The order of the low levels of BH₃⁶⁺ (T shape, R = 1.25 bohr)

Two electrons move in the continuum around fixed nuclei: H(2), H(3) and B are each a distance R from H(1), with H(2) and H(3) opposite and B at right angles to them, where R = 1.25. In atomic units Ĥ = h₁ + h₂ + 1/r₁₂, with h = −∇²/2 − 1/r_H(1) − 1/r_H(2) − 1/r_H(3) − 5/r_B. Energies omit the nuclear repulsion, 2·1/1.25 + 5/1.25 + 2·5/1.7678 + 1/2.5 ≈ 11.657. The point group is C2v, with H(1) at (0, 0, −0.78), H(2) at (0, 1.25, −0.78), H(3) at (0, −1.25, −0.78) and B at (0, 0, 0.47). Levels are numbered 1¹A₁, 2¹A₁, … in each sector. How much of their order can be proved?

Bounds are rounded outwards (lower ones down, upper ones up). Gaps come from the printed numbers.

The states of h below −1.42 are counted by the eigenvalues above 1 of its Birman–Schwinger kernel. Expanding that in 2024 Sturmians, with a bound on the rest, shows that eigenvalue number 31 is at most 0.98, so there are only 30: 13×a₁ + 7×b₂ + 7×b₁ + 3×a₂. Gaussian orbitals |i⟩ approximate those, and 4×a₁ + 2×b₂ + 2×b₁ more allow for correlation. Bounds on their residuals prove h ≥ Σ eᵢ|i⟩⟨i| − 1.42(1 − P), where P projects on all 38. These are the main ones used below, with their radius about the centre of charge, their mean inverse distance from each kind of centre (which shows where they sit) and their e:

orbital | √⟨r²⟩ | ⟨1/r_H(1)⟩ | ⟨1/r_H(2)⟩ | ⟨1/r_B⟩ | e
1a₁ | 0.577 | 0.81 | 0.57 | 5.00 | −14.444
2a₁ | 0.947 | 1.50 | 0.78 | 1.17 | −5.903
1b₂ | 1.12 | 0.78 | 0.69 | 1.20 | −5.109
1b₁ | 1.08 | 0.76 | 0.56 | 1.29 | −4.923
3a₁ | 1.4 | 0.56 | 0.47 | 1.30 | −4.577
2b₂ | 1.6 | 0.76 | 0.91 | 0.79 | −3.649
4a₁ | 1.5 | 1.03 | 0.73 | 0.92 | −3.614
5a₁ | 1.7 | 0.85 | 0.79 | 0.68 | −3.275
2b₁ | 1.7 | 0.76 | 0.58 | 0.72 | −3.111

Without repulsion a configuration has its bare energy, the sum of its e. A state with an electron outside P is only known to lie above −14.444 − 1.42 = −15.864, a ceiling on every bound from these orbitals. Bazley's projection restores part of the repulsion: by Cauchy–Schwarz, 1/r₁₂ is at least the operator that is (Q r₁₂ Q)⁻¹ on a set Q of configurations and 0 elsewhere, so that replacement lowers every level. Here Q holds all 1444 products, and the true Ĥ in the same space gives upper bounds (67 s). Each gap is relative to the level's distance below the one-electron ion at −14.436.

level | leading configuration (uncertified) | its bare energy | lower | upper | gap
1¹A₁ | (1a₁)² 98% | −14.444 − 14.444 = −28.888 | −26.204 | −25.891 | 2.7%
1³A₁ | 1a₁ 2a₁ 98% | −14.444 − 5.903 = −20.347 | −19.408 | −19.383 | 0.51%
2¹A₁ | 1a₁ 2a₁ 96% | −14.444 − 5.903 = −20.347 | −19.317 | −19.262 | 1.1%
1³B₂ | 1a₁ 1b₂ 95% | −14.444 − 5.109 = −19.553 | −18.557 | −18.529 | 0.68%
1¹B₂ | 1a₁ 1b₂ 92% | −14.444 − 5.109 = −19.553 | −18.494 | −18.447 | 1.2%
1³B₁ | 1a₁ 1b₁ 97% | −14.444 − 4.923 = −19.367 | −18.295 | −18.261 | 0.89%
1¹B₁ | 1a₁ 1b₁ 94% | −14.444 − 4.923 = −19.367 | −18.211 | −18.147 | 1.7%
2³A₁ | 1a₁ 3a₁ 96% | −14.444 − 4.577 = −19.021 | −18.034 | −18.005 | 0.81%
3¹A₁ | 1a₁ 3a₁ 93% | −14.444 − 4.577 = −19.021 | −17.926 | −17.855 | 2.1%
2³B₂ | 1a₁ 2b₂ 94% | −14.444 − 3.649 = −18.093 | −17.369 | −17.330 | 1.3%
2¹B₂ | 1a₁ 2b₂ 90% | −14.444 − 3.649 = −18.093 | −17.328 | −17.267 | 2.2%
3³A₁ | 1a₁ 4a₁ 92% | −14.444 − 3.614 = −18.058 | −17.320 | −17.278 | 1.5%
4¹A₁ | 1a₁ 4a₁ 90% | −14.444 − 3.614 = −18.058 | −17.253 | −17.173 | 2.9%
4³A₁ | 1a₁ 5a₁ 95% | −14.444 − 3.275 = −17.719 | −17.094 | −17.067 | 1.0%
5¹A₁ | 1a₁ 5a₁ 95% | −14.444 − 3.275 = −17.719 | −17.083 | −17.049 | 1.3%
2³B₁ | 1a₁ 2b₁ 95% | −14.444 − 3.111 = −17.555 | −16.901 | −16.870 | 1.3%
2¹B₁ | 1a₁ 2b₁ 92% | −14.444 − 3.111 = −17.555 | −16.881 | −16.840 | 1.7%

The same calculation puts every other level at −16.757 or above, so exactly 9·1 + 8·3 = 33 states lie lower, counting each level's spin and spatial degeneracy. The proved order is 1¹A₁ < 1³A₁ < 2¹A₁ < 1³B₂ < 1¹B₂ < 1³B₁ < 1¹B₁ < 2³A₁ < 3¹A₁ < 2³B₂ < {2¹B₂, 3³A₁} < 4¹A₁ < {4³A₁, 5¹A₁} < {2³B₁, 2¹B₁}, with overlapping enclosures in braces.

Separate Temple–Lehmann bounds with correlated Gaussians narrow 1¹A₁ to [−25.9066274, −25.9066110], 1³A₁ to [−19.385769, −19.385438] and 1³B₂ to [−18.532288, −18.531830].

Where one configuration makes up at least half of both a triplet and a singlet of the same symmetry, the best of these enclosures test Hund's rule. The means are those of the pure configuration in each spin:

configuration | levels | ⟨r₁₂⟩ | ⟨1/r₁₂⟩ | singlet − triplet | lower level
1a₁ 2a₁ | 1³A₁, 2¹A₁ | 1.18, 1.14 | 1.00, 1.17 | [0.068438, 0.123769] | triplet
1a₁ 1b₂ | 1³B₂, 1¹B₂ | 1.11, 1.06 | 1.09, 1.25 | [0.037830, 0.085288] | triplet
1a₁ 1b₁ | 1³B₁, 1¹B₁ | 1.04, 0.981 | 1.16, 1.34 | [0.050, 0.148] | triplet
1a₁ 3a₁ | 2³A₁, 3¹A₁ | 1.13, 1.10 | 1.06, 1.27 | [0.079, 0.179] | triplet
1a₁ 2b₂ | 2³B₂, 2¹B₂ | 1.67, 1.66 | 0.746, 0.806 | [0.002, 0.102] | triplet
1a₁ 4a₁ | 3³A₁, 4¹A₁ | 1.65, 1.63 | 0.795, 0.912 | [0.025, 0.147] | triplet
1a₁ 5a₁ | 4³A₁, 5¹A₁ | 1.77, 1.77 | 0.652, 0.670 | [−0.016, 0.045] | undecided
1a₁ 2b₁ | 2³B₁, 2¹B₁ | 1.74, 1.74 | 0.697, 0.732 | [−0.011, 0.061] | undecided